An organic radical with 5 nuclei, in a field

An electron spin 1/2 has H = 40 Sᶻ + Σ A S·I (model values, MHz) with 1 × ¹⁴N (I = 1, A = 50), 1 × ¹H (I = 1/2, A = −3) and 3 × ¹H (I = 1/2, A = −24). Bound the lowest energy E at M = Sᶻ + Σ Iᶻ = 1/2 and 3/2.

Bounds are rounded outwards (lower ones down, upper ones up), and the pieces' minima and the coefficients in Hψ/ψ are rounded down. Gains and percentages come from the printed bounds.

A star of bonds has no sign problem, so by Perron–Frobenius each group's total spin K is maximal in the lowest state, K = (1, 1/2, 3/2). Give each a piece A S·K + βSᶻ − μm, with m = Sᶻ + Kᶻ. These sum to H − μM if Σβ = 40 + 2μ, and then E ≥ μM + the sum of their minima. Their lower Breit–Rabi levels are −A/4 − μm − ½√(A²(K+½)² + 2Aβm + β²), or AK/2 ± β/2 − μm in the stretched states m = ±(K+½). With μ = 0, β = (40, 0, 0) gives E ≥ −60.524 − 0.750 − 18.000 = −79.274 at every M.

Barta's bound is E ≥ min Hψ/ψ for any ψ > 0, with the off-diagonal elements made negative. View a group as 2K qubits with n up, and take ψ = Π zⁿ. To the diagonal energy, flip-flops add −Σ|A|z(2K − n)/2 with the electron up, and −Σ|A|n/(2z) with it down.

M = 1/2. The basis state Sᶻ = −1/2, Kᶻ = (1, 1/2, −1/2) gives E ≤ −(40 + 50×1 − 3×1/2 + 24×1/2)/2 = −50.25. With μ = 4 the minima are:
  A = 50, β = 24.4, at m = 1/2: −12.5 − 2 − ½√(75² + 1220 + 24.4²) ≥ −57.629
  A = −3, β = 5.1, at m = 0: 0.75 − ½√(3² + 5.1²) ≥ −2.209
  A = −24, β = 18.5, at m = −1: 6 + 4 − ½√(48² + 888 + 18.5²) ≥ −19.725
So E ≥ −57.629 − 2.209 − 19.725 + 2 = −77.563. With z = (1.35, 4.34, 1.42), Hψ/ψ is at least:
  electron up, Σn = 3: −111.38 + 58.75n₁ + 5.01n₂ + 5.04n₃, least at (0, 1, 2): −96.29
  electron down, Σn = 4: −13.75 − 43.519n₁ + 1.154n₂ + 3.549n₃, least at (2, 1, 1): −96.085
So E ≥ −96.29 by Barta. Diagonalizing 11 states certifies [−69.709, −69.708], with ⟨Kᶻ⟩ ≈ (0.70, 0.49, −0.39).

M = 3/2. The basis state Sᶻ = −1/2, Kᶻ = (1, 1/2, 1/2) gives E ≤ −(40 + 50×1 − 3×1/2 − 24×1/2)/2 = −38.25. With μ = 8 the minima are:
  A = 50, β = 12.9, at m = 1/2: −12.5 − 4 − ½√(75² + 645 + 12.9²) ≥ −56.614
  A = −3, β = 9.3, at m = 0: 0.75 − ½√(3² + 9.3²) ≥ −4.136
  A = −24, β = 33.8, at m = 1: 6 − 8 − ½√(48² − 1622.4 + 33.8²) ≥ −23.355
So E ≥ −56.614 − 4.136 − 23.355 + 12 = −72.105. With z = (1.2, 38, 5.6), Hψ/ψ is at least:
  electron up, Σn = 4: −304.85 + 55n₁ + 55.5n₂ + 55.2n₃, least at (2, 0, 2): −84.45
  electron down, Σn = 5: −13.75 − 45.834n₁ + 1.46n₂ + 9.857n₃, least at (2, 1, 2): −84.244
So E ≥ −84.45 by Barta. Diagonalizing 8 states certifies [−63.377, −63.376], with ⟨Kᶻ⟩ ≈ (0.57, 0.50, 0.64).

Each bound's distance from the upper end of E's enclosure, relative to that end's gain below the basis state. The last two bounds optimize a log ψ that is quadratic in the n's:
M | gain | pieces | Barta | quadratic, lower | quadratic, upper
1/2 | 19.458 | 40% | 137% | −71.74 (10%) | −69.645 (0.32%)
3/2 | 25.126 | 35% | 84% | −63.377 (<0.01%) | −63.376 (<0.01%)